Where are the electrons of No⁶³⁺?

No⁶³⁺ (yttrium-like nobelium) has 39 electrons and a fixed nucleus, with H = Σᵢ(−½∇ᵢ² − 102/rᵢ) + W (continuum, nonrelativistic, atomic units), where W sums 1/rᵢⱼ over 741 pairs. Let n count the electrons within R of the nucleus. Bound ⟨n⟩ in an exact ground state, of energy E, for R = 0.02, 0.067, 0.2 and 0.41 bohr.

Bounds are rounded outwards (lower ones down, upper ones up). The gap and percentages come from the printed numbers.

The Hartree–Fock determinant [Kr] 4d³ ⁴F gives E ≤ −29505. So for any number t, a lower bound L on H + tn gives, in the ground state, t⟨n⟩ ≥ L − E ≥ L + 29505. Smearing the 39 electrons to Gaussians of width s lowers their repulsion, and their difference from a screening charge (charges q shaped like exp(−r²/a²)) has a positive Coulomb energy. Dropping that square gives Onsager's inequality W ≥ Σᵢu(rᵢ) − D, with u(r) = maxₛ[Σq erf(r/√(a² + s²))/r − 1/(√(2π)s)] and D = ΣΣqq′/√(π(a² + a′²)). That leaves independent electrons, whose lowest levels we add up. At t = 0, (q, a) = (1.6, 0.014), (5.6, 0.039), (16.8, 0.099), (15, 0.24) gives D ≤ 5047.87 (the unrounded sum of self-energies near 72.9, 321, 1137, 374 and cross terms near 244, 303, 113, 998, 390, 1095). At a few radii, with one term for each Gaussian and the smeared electron's self-energy last, adding the terms as rounded:

r | best s | u(r) | screened charge 102 − ru
0.01 | 0.010 | 94 + 154 + 190 + 70 − 40 = 468 | 97.3
0.02 | 0.013 | 69 + 142 + 187 + 70 − 31 = 437 | 93.3
0.05 | 0.022 | 31.8 + 99.2 + 172.8 + 69.2 − 18.1 = 354.9 | 84.3
0.1 | 0.036 | 16.0 + 55.6 + 137.9 + 66.0 − 11.1 = 264.4 | 75.6
0.2 | 0.068 | 8.0 + 28.0 + 82.4 + 55.7 − 5.9 = 168.2 | 68.4
0.5 | 0.20 | 3.20 + 11.19 + 33.55 + 29.29 − 1.99 = 75.24 | 64.4

Lower bounds on the filled levels of −½∇² − 102/r + u are 1s² −4748.68, 2s² −961.51, 2p⁶ −940.07, 3s² −348.83, 3p⁶ −338.28, 3d¹⁰ −318.44, 4s² −172.20, 4p⁶ −167.22, 4d³ −158.23, so E ≥ −24794.95 − 5047.87 ≥ −29843. That gap, 338 or 1.1% of the upper bound's size, gets divided by t, so t can't be small, while a large t distorts the atom.

The term tn is a barrier of radius R for t > 0, which bounds the count from below, and a well for t < 0, which bounds it from above. The screening is refitted each time. The table has the best t tried from a round series, and, if that gives information, a smaller and a larger one.

R | t | L | count
0.02 | 1000 | −27869 | ≥ 1.6
0.02 | 2000 | −26085 | ≥ 1.7
0.02 | 5000 | −22179 | ≥ 1.4
0.02 | −700 | −31350 | ≤ 2.7
0.02 | −1500 | −33214 | ≤ 2.5
0.02 | −3000 | −37240 | ≤ 2.6
0.067 | 200 | −27907 | ≥ 7.9
0.067 | 500 | −25325 | ≥ 8.3
0.067 | 1000 | −22309 | ≥ 7.1
0.067 | −150 | −31415 | ≤ 12.8
0.067 | −300 | −33103 | ≤ 12.0
0.067 | −700 | −38373 | ≤ 12.7
0.2 | 70 | −27914 | ≥ 22.7
0.2 | 150 | −25833 | ≥ 24.4
0.2 | 300 | −22899 | ≥ 22.0
0.2 | −50 | −31269 | ≤ 35.3
0.2 | −100 | −32865 | ≤ 33.6
0.2 | −200 | −36402 | ≤ 34.5
0.41 | 50 | −27968 | ≥ 30.7
0.41 | 100 | −26276 | ≥ 32.2
0.41 | 200 | −23363 | ≥ 30.7
0.41 | −1000 | −68736 | ≤ 39.3 (no information)

For the barrier of height 2000 and radius 0.02, (q, a) = (1.3, 0.015), (5.7, 0.042), (16.4, 0.1), (15.5, 0.24) gives D ≤ 4830.75 and, per electron, the lower bounds 1s² −3355.25, 2p⁶ −877.46, 2s² −852.58, 3s² −324.50, 3p⁶ −322.08, 3d¹⁰ −321.76, 4s² −163.85, 4p⁶ −161.44, 4d³ −159.38, so H + tn ≥ −21253.98 − 4830.75 ≥ −26085. Hence ⟨n⟩ ≥ (−26085 + 29505)/2000 ≥ 1.7.

For the well of depth 1500 and radius 0.02, (q, a) = (1.7, 0.013), (5.6, 0.035), (16.6, 0.097), (15, 0.23) gives D ≤ 5257.92 and, per electron, the lower bounds 1s² −5924.82, 2p⁶ −1027.13, 2s² −1018.05, 3s² −360.91, 3p⁶ −359.38, 3d¹⁰ −315.61, 4s² −176.39, 4p⁶ −174.63, 4d³ −157.36, so H + tn ≥ −27955.36 − 5257.92 ≥ −33214. Hence ⟨n⟩ ≤ (−33214 + 29505)/(−1500) ≤ 2.5.

Taking the best rows, and that the count lies between 0 and 39:

R | subshells with ⟨r⟩ < R | determinant's count | certified count | enclosed charge 102 − ⟨n⟩
0.02 | 1s | 2.1 | 1.7 to 2.5 | 99.5 to 100.3
0.067 | 1s 2s 2p | 10.0 | 8.3 to 12.0 | 90.0 to 93.7
0.2 | 1s 2s 2p 3s 3p 3d | 28.0 | 24.4 to 33.6 | 68.4 to 77.6
0.41 | 1s 2s 2p 3s 3p 3d 4s 4p 4d | 38.1 | 32.2 to 39.0 | 63.0 to 69.8

The intervals span 38%, 37%, 33% and 18% of the determinant's counts. On average at most 6.8 electrons lie beyond 0.41 bohr.